Ground state of 26 particles with the logarithmic repulsion −ln r on a prolate spheroid

26 identical classical particles lie on the spheroid ρ² + (z/2)² = 1 (ρ is the distance from the z axis). Each of the 325 pairs adds v = −ln r, with r the straight-line distance. Enclose the lowest energy E₀ over all configurations.

Bounds are rounded outwards (lower ones down, upper ones up). Gaps come from the printed bounds.

The tangent in r² at r = 2.88 gives v ≥ −0.5578 − 0.060282r² (rounded outwards). All points lie in a ball of squared radius 4, so Σ_pairs r² ≤ 2704, and E₀ ≥ −345. A regular 26-gon at ρ = 1 has the distances 0.241, 0.479, 0.709, 0.929, 1.136, 1.326, 1.497, 1.646, 1.771, 1.87, 1.942, 1.985, 2. Unrounded, they give v = 1.42, 0.737, 0.344, 0.0732, −0.128, −0.282, −0.403, −0.498, −0.571, −0.626, −0.664, −0.686, −0.693, so E₀ ≤ −42.

The best of 600 numerical descents (point group C2), with its particles grouped by place on the meridian, and with distances and energies from the unrounded positions:
particles | ρ | z | azimuths φ (°) | nearest r | Σv within
1 | 0.124 | 1.985 | 230 | 0.422 | 0
2 | 0.32 to 0.37 | 1.86 to 1.89 | 0 96 | 0.42 to 0.48 | 0.666
2 | 0.51 to 0.55 | 1.68 to 1.72 | 177 259 | 0.52 to 0.54 | 0.364
2 | 0.69 to 0.72 | 1.4 to 1.44 | 47 327 | 0.64 to 0.72 | 0.097
1 | 0.795 | 1.212 | 123 | 0.817 | 0
1 | 0.864 | 1.005 | 207 | 0.866 | 0
1 | 0.932 | 0.723 | 277 | 1.013 | 0
1 | 0.96 | 0.562 | 359 | 1.026 | 0
1 | 0.982 | 0.382 | 75 | 1.111 | 0
1 | 0.995 | 0.199 | 155 | 1.146 | 0
1 | 0.995 | −0.199 | 229 | 1.146 | 0
1 | 0.982 | −0.382 | 309 | 1.111 | 0
1 | 0.96 | −0.562 | 25 | 1.026 | 0
1 | 0.932 | −0.723 | 107 | 1.013 | 0
1 | 0.864 | −1.005 | 178 | 0.866 | 0
1 | 0.795 | −1.212 | 261 | 0.817 | 0
2 | 0.69 to 0.72 | −1.44 to −1.4 | 58 337 | 0.64 to 0.72 | 0.097
2 | 0.51 to 0.55 | −1.72 to −1.68 | 126 207 | 0.52 to 0.54 | 0.364
2 | 0.32 to 0.37 | −1.89 to −1.86 | 24 288 | 0.42 to 0.48 | 0.666
1 | 0.124 | −1.985 | 154 | 0.422 | 0
Pairs between rows add −195.195. The total, verified and rounded up, gives E₀ ≤ −192.94.

Let K(x, x′) = Σ_m K_m(s, s′) cos m(φ − φ′), s being the place on the meridian. If each K_m is a positive semidefinite form in a few functions of s, then Σ_ij K, with i = j included, is a sum of squares. Subtracting it and sharing the one-body terms among the pairs gives E₀ ≥ 325 min [v − 2K(x, x′) + W(x) + W(x′)] with W = −K(x, x)/25. With functions adapted to the trial configuration above, a semidefinite program picks K at sampled positions, and the minimum is then bounded rigorously on small cells that cover all positions. Its dual, the relaxed optimum, is a pair distribution that no configuration need have. The table gives its (uncertified) particle count and mean z in zones cut midway between the rows above, omitting zones with under 0.01 and merging neighbours whose means nearly coincide. Gaps are relative to 26a|v′(a)| = 26.0, with a = 0.722 the median nearest distance.
functions for m = 0, 1, … | relaxed optimum | lower bound | gap | seconds
6 4 1 | 3.87 at 1.99, 0.78 at 1.85, 0.18 at 1.63, 1.41 at 1.37, 1.64 at 1.19, 1.1 at 0.95, 1.92 at 0.77, 1.78 at 0.59, 0.09 at 0.43, 0.37 at ≈0, 0.08 at −0.42, 1.58 at −0.56, 2.16 at −0.72, 1.22 at −0.94, 1.36 at −1.19, 1.71 at −1.39, 0.35 at −1.73, 0.44 at −1.86, 3.96 at −1.99 | −204.6 | 45% | 5.2
8 5 4 2 | 0.42 at 1.97, 4.57 at 1.89, 0.57 at 1.69, 0.07 at 1.44, 2.92 at 1.18, 0.87 at 1.02, 0.45 at 0.8, 2.72 at 0.48, 0.43 at 0.11, 0.31 at −0.15, 2.87 at −0.47, 0.33 at −0.77, 0.77 at −0.98, 3.04 at −1.18, 0.08 at −1.48, 0.59 at −1.71, 4.38 at −1.88, 0.61 at −1.97 | −197.35 | 17% | 5.6
11 8 7 5 3 1 | 1.55 at 1.97, 1.71 at 1.9, 1.25 at 1.67, 2.58 at 1.49, 0.84 at 1.22, 1.07 at 1.04, 0.81 at 0.7, 1.68 at 0.55, 0.59 at 0.39, 0.87 at 0.12, 0.98 at −0.11, 0.56 at −0.37, 1.7 at −0.55, 0.8 at −0.71, 1.15 at −1.04, 0.77 at −1.23, 2.54 at −1.49, 1.29 at −1.67, 1.8 at −1.9, 1.46 at −1.98 | −194.05 | 4.3% | 6.7
13 12 11 9 8 6 4 2 | 1.26 at 2, 1.45 at 1.86, 2.33 at 1.72, 1.83 at 1.45, 0.81 at 1.19, 1.51 at 0.99, 1.11 at 0.76, 0.75 at 0.54, 0.74 at 0.36, 1.39 at 0.1, 1.09 at −0.14, 0.7 at −0.36, 0.7 at −0.53, 1.22 at −0.76, 1.45 at −1, 0.82 at −1.2, 1.72 at −1.44, 2.43 at −1.72, 1.44 at −1.86, 1.25 at −2 | −193.25 | 1.2% | 14
13 12 12 11 10 8 7 5 3 | 1.24 at 2, 1.43 at 1.86, 2.32 at 1.73, 1.9 at 1.45, 0.78 at 1.19, 1.31 at 1, 1.41 at 0.77, 0.56 at 0.53, 0.85 at 0.38, 1.29 at 0.09, 1.06 at −0.1, 0.84 at −0.37, 0.59 at −0.52, 1.41 at −0.77, 1.36 at −1, 0.74 at −1.2, 1.92 at −1.45, 2.23 at −1.72, 1.51 at −1.86, 1.25 at −2 | −193.25 | 1.2% | 16

Of the best kernel's gap of 0.31 (with shares from unrounded values), 13% is the trial's Σ_ij K, led by m = 0 (6%) and m = 1 (3%). Passing from sampled positions to whole cells loses 25%, and the rest is pairs above the minimum.

The number n of particles with |z| < 2 cos(15π/32) ≈ 0.196 is 0 in the trial and 1.99 in the best kernel's relaxed optimum. Adding up the table's zones by their means would give 2.35, but the cut runs through a zone. Once n is fixed, pairs with two, one or no particles there can have separate minima. For n = 0 a new kernel gives 325 × (−0.59463) ≥ −193.26. One more kernel is made for n = 1 to 26 together (25 s in all), and each n takes the best bound from any kernel, the earlier ones included:
n | E, at least
0 to 3 | −193.25
4 to 7 | −193.24
8 to 11 | −193.23
12 to 15 | −193.22
16 to 19 | −193.21
20 to 23 | −193.20
24 to 26 | −193.19
No value of n is ruled out. In all, −193.25 ≤ E₀ ≤ −192.94, a gap of 1.2% against the tangent's 585%.